From D towards DQG, one inequality at a time: dialane (Al₂H₆), (8e, 8o)

The model geometry is D2h, with these bond lengths in Å: Al1–H1, Al1–H2, Al2–H1, Al2–H2 1.74; Al1–H3, Al1–H4, Al2–H5, Al2–H6 1.58. Angles: Al2–H1–Al1 97°, H3–Al1–H1 109°. Dihedrals: Al2–H1–Al1–H2 0°, H3–Al1–H1–Al2 about 108°. H is the Coulomb Hamiltonian of 8 electrons in the 8 natural orbitals of a ¹Ag CASSCF/cc-pVDZ solution, with 12 inner orbitals (4 ag, 1 b₂g, 1 b₃g, 3 b₁u, 2 b₂u, 1 b₃u) kept full. This finite model is defined by its integrals in double precision, and its lower bounds say nothing about the continuum.

Orbitals (D2h labels; main atomic weights):
1 (b₁u): σ(Al–H); H3/H4/H5/H6 1s 51%, Al 3s 36%
2 (ag): σ(Al–H); H3/H4/H5/H6 1s 59%, Al 3s 25%
3 (b₃u): σ(Al–H); H3/H4/H5/H6 1s 57%, Al 3p 42%
4 (b₂g): σ(Al–H); H3/H4/H5/H6 1s 61%, Al 3p 38%
5 (b₁u): σ*(Al–H); H3/H4/H5/H6 1s 47%, Al 3s 44%
6 (ag): σ*(Al–H); Al 3s 41%, H3/H4/H5/H6 1s 38%
7 (b₃u): σ*(Al–H); Al 3p 52%, H3/H4/H5/H6 1s 41%
8 (b₂g): σ*(Al–H); Al 3p 58%, H3/H4/H5/H6 1s 36%

The determinant Φ with occupations |22220000⟩ lies at −487.3044 hartree. E is H's lowest singlet eigenvalue, in millihartree (mEh) from there, and −E will be called the correlation energy. Starting from the D lower bound, how much does each short violated inequality of type Q or G buy?

Energy bounds are rounded outwards (lower ones down, upper ones up). The gaps and percentages that follow come from the printed numbers.

⟨H⟩ is linear in the one- and two-electron density matrices (the moments), so its minimum under conditions that every state obeys is a lower bound, here certified in interval arithmetic. The minimizing moments are called the optimum. With annihilators a, occupations n = a†a and their total N, ⟨B†B⟩ ≥ 0 for any linear combination B of monomials aa (D), a†a† (Q) or a†a (G). The moments are spin-invariant, and obey the sum rules ⟨X(N − 8)⟩ = ⟨XS_z⟩ = 0 for X = 1 or a†a.

Full CI (468 ¹Ag functions) gives a state Ψ with the leading weights |22220000⟩ 0.957, |22111100⟩ 0.0052, |11221100⟩ 0.0034, |21211010⟩ 0.0033, |12121010⟩ 0.0027, |21120110⟩ 0.0025 and occupations 1.982, 1.980, 1.976, 1.974, 0.030, 0.025, 0.018, 0.014. Ψ proves E ≤ −55.491 and is numerically exact, so a lower bound's gap to that is its own slack. D gives E ≥ −2838.9, a gap of 5016% of the correlation energy, and DQG gives E ≥ −56.087 (1.1%, in 0.2 s). Each step below finds a few monomials that expose a violation in the last optimum, imposes the condition on all their combinations (a small block of its matrix), and minimizes again. Progress is given as a share of the way from D to DQG. Moments are uncertified, and those of the D optimum include the occupations 3.119, 3.151, 0.777, 0.796, 0.075, 0.043, 0.029, 0.010.

Step 1. The optimum violates G on orbitals 1, 2 [σ(Al–H)]. Take B₁ = a†₁↑a₂↓ and B₂ = a†₂↑a₁↓.
rounded mean of | Ψ | D
B₁†B₁ = (1−n₁↑)n₂↓ = n₂↓ − n₁↑n₂↓ | 0.007 | −0.732
B₂†B₂ = n₁↓(1−n₂↑) = n₁↓ − n₁↓n₂↑ | 0.008 | −0.748
B₁†B₂ = a†₂↓a₁↑a†₂↑a₁↓ = −a†₂↑a†₂↓a₁↓a₁↑ | −0.002 | 3.846
The last column's −0.748 for B₂ is already impossible, and the cross term makes it worse. For B = B₁ − B₂, ⟨B†B⟩ = −0.732 − 0.748 − 2×3.846 = −9.172, against 0.019 in Ψ. Then E ≥ −2783.3, up by 55.6, and 2.0% of the way.

Step 2. The optimum violates G on orbitals 1, 2, 3, 4 [σ(Al–H)]. Take B₁ = a†₂↑a₃↓ and B₂ = a†₁↑a₄↓.
rounded mean of | Ψ | after step 1
B₁†B₁ = (1−n₂↑)n₃↓ = n₃↓ − n₂↑n₃↓ | 0.007 | −0.229
B₂†B₂ = (1−n₁↑)n₄↓ = n₄↓ − n₁↑n₄↓ | 0.006 | −0.232
B₁†B₂ = a†₃↓a₂↑a†₁↑a₄↓ = −a†₁↑a†₃↓a₄↓a₂↑ | −0.002 | 2.010
The last column's −0.232 for B₂ is already impossible, and the cross term makes it worse. For B = B₁ − B₂, ⟨B†B⟩ = −0.229 − 0.232 − 2×2.010 = −4.481, against 0.017 in Ψ. Then E ≥ −2602.8, up by 180.5, and 8.5% of the way.

Step 3. The optimum violates G on orbitals 3, 4 [σ(Al–H)]. Take B₁ = a†₃↑a₄↓ and B₂ = a†₄↑a₃↓.
rounded mean of | Ψ | after step 2
B₁†B₁ = (1−n₃↑)n₄↓ = n₄↓ − n₃↑n₄↓ | 0.008 | −0.230
B₂†B₂ = n₃↓(1−n₄↑) = n₃↓ − n₃↓n₄↑ | 0.009 | −0.284
B₁†B₂ = a†₄↓a₃↑a†₄↑a₃↓ = −a†₄↑a†₄↓a₃↓a₃↑ | −0.004 | 2.456
The last column's −0.284 for B₂ is already impossible, and the cross term makes it worse. For B = B₁ − B₂, ⟨B†B⟩ = −0.230 − 0.284 − 2×2.456 = −5.426, against 0.025 in Ψ. Then E ≥ −2425.1, up by 177.7, and 15% of the way.

Step 4. The optimum violates G on orbitals 1, 4 [σ(Al–H)]. Take B₁ = a†₁↑a₄↑ and B₂ = a†₄↓a₁↓.
rounded mean of | Ψ | after step 3
B₁†B₁ = (1−n₁↑)n₄↑ = n₄↑ − n₁↑n₄↑ | 0.009 | −0.942
B₂†B₂ = n₁↓(1−n₄↓) = n₁↓ − n₁↓n₄↓ | 0.013 | −0.981
B₁†B₂ = a†₄↑a₁↑a†₄↓a₁↓ = a†₄↑a†₄↓a₁↓a₁↑ | 0.003 | −2.358
The last column's −0.981 for B₂ is already impossible, and the cross term makes it worse. For B = B₁ + B₂, ⟨B†B⟩ = −0.942 − 0.981 − 2×2.358 = −6.639, against 0.028 in Ψ. Then E ≥ −2350.2, up by 74.9, and 18% of the way.

Step 5. The optimum violates G on orbitals 1, 2, 3, 4 [σ(Al–H)]. Take B₁ = a†₄↑a₁↑ and B₂ = a†₂↑a₃↑.
rounded mean of | Ψ | after step 4
B₁†B₁ = n₁↑(1−n₄↑) = n₁↑ − n₁↑n₄↑ | 0.013 | 0.090
B₂†B₂ = (1−n₂↑)n₃↑ = n₃↑ − n₂↑n₃↑ | 0.010 | 0.084
B₁†B₂ = a†₁↑a₄↑a†₂↑a₃↑ = −a†₁↑a†₂↑a₄↑a₃↑ | 0.000 | −1.901
In the last column the cross term's size exceeds the Cauchy–Schwarz limit √(0.090×0.084) = 0.087. For B = B₁ + B₂, ⟨B†B⟩ = 0.090 + 0.084 − 2×1.901 = −3.628, against 0.023 in Ψ. Then E ≥ −2232.1, up by 118.1, and 22% of the way.

Step 6. The optimum violates G on orbitals 3, 4 [σ(Al–H)]. For B = a†₃↑a₄↑, B†B = (1−n₃↑)n₄↑ = n₄↑ − n₃↑n₄↑ has the mean 0.012 in Ψ, but −0.990 in that optimum. Then E ≥ −2149.8, up by 82.3, and 25% of the way.

Step 7. The optimum violates G on orbital 4 [σ(Al–H)]. For B = a†₄↑a₄↓, B†B = (1−n₄↑)n₄↓ = n₄↓ − n₄↑n₄↓ has the mean 0.009 in Ψ, but −1.306 in that optimum. Then E ≥ −2006.0, up by 143.8, and 30% of the way.

Step 8. The optimum violates G on orbital 1 [σ(Al–H)]. For B = a†₁↑a₁↓, B†B = (1−n₁↑)n₁↓ = n₁↓ − n₁↑n₁↓ has the mean 0.007 in Ψ, but −1.099 in that optimum. Then E ≥ −1948.1, up by 57.9, and 32% of the way.

Step 9. The optimum violates G on orbitals 1, 2, 3, 4 [σ(Al–H)]. Take B₁ = a†₄↓a₁↓ and B₂ = a†₃↑a₂↑.
rounded mean of | Ψ | after step 8
B₁†B₁ = n₁↓(1−n₄↓) = n₁↓ − n₁↓n₄↓ | 0.013 | 0.258
B₂†B₂ = n₂↑(1−n₃↑) = n₂↑ − n₂↑n₃↑ | 0.012 | 0.012
B₁†B₂ = a†₁↓a₄↓a†₃↑a₂↑ = −a†₁↓a†₃↑a₄↓a₂↑ | 0.002 | −1.324
In the last column the cross term's size exceeds the Cauchy–Schwarz limit √(0.258×0.012) = 0.056. For B = B₁ + B₂, ⟨B†B⟩ = 0.258 + 0.012 − 2×1.324 = −2.378, against 0.029 in Ψ. Then E ≥ −1899.4, up by 48.7, and 34% of the way.

Step 10. The optimum violates Q on orbitals 1, 2 [σ(Al–H)]. Take B₁ = a†₁↑a†₂↓ and B₂ = a†₁↓a†₂↑.
rounded mean of | Ψ | after step 9
B₁†B₁ = (1−n₁↑)(1−n₂↓) = 1 − n₁↑ − n₂↓ + n₁↑n₂↓ | 0.002 | −0.183
B₂†B₂ = (1−n₁↓)(1−n₂↑) = 1 − n₁↓ − n₂↑ + n₁↓n₂↑ | 0.002 | −0.183
B₁†B₂ = a₂↓a₁↑a†₁↓a†₂↑ = a†₁↓a†₂↑a₂↓a₁↑ | −0.002 | 0.630
The last column's −0.183 for B₁ is already impossible, and the cross term makes it worse. For B = B₁ − B₂, ⟨B†B⟩ = −0.183 − 0.183 − 2×0.630 = −1.626, against 0.008 in Ψ. Then E ≥ −1874.4, up by 25.0, and 35% of the way.

Some later steps, taken in the same way:
step | type | the block's lowest eigenvalue | E ≥ | of the way | gap over −E
15 | G | −0.57 | −1508.0 | 48% | 2618%
20 | G | −0.46 | −1398.5 | 52% | 2420%
30 | G | −0.27 | −994.4 | 66% | 1692%
40 | G | −0.23 | −862.5 | 71% | 1454%

At step 10, withdrawing the block of step 1, 2, 3, 4, 5, 6, 7, 8, 9 or 10 would cost 179.4, 496.7, 69.2, 20.7, 41.1, 106.8, 94.4, 32.5, 28.3 or 25.0 mEh. After step 40, the whole matrices still have an eigenvalue of −0.83 in Q and −2.5 in G.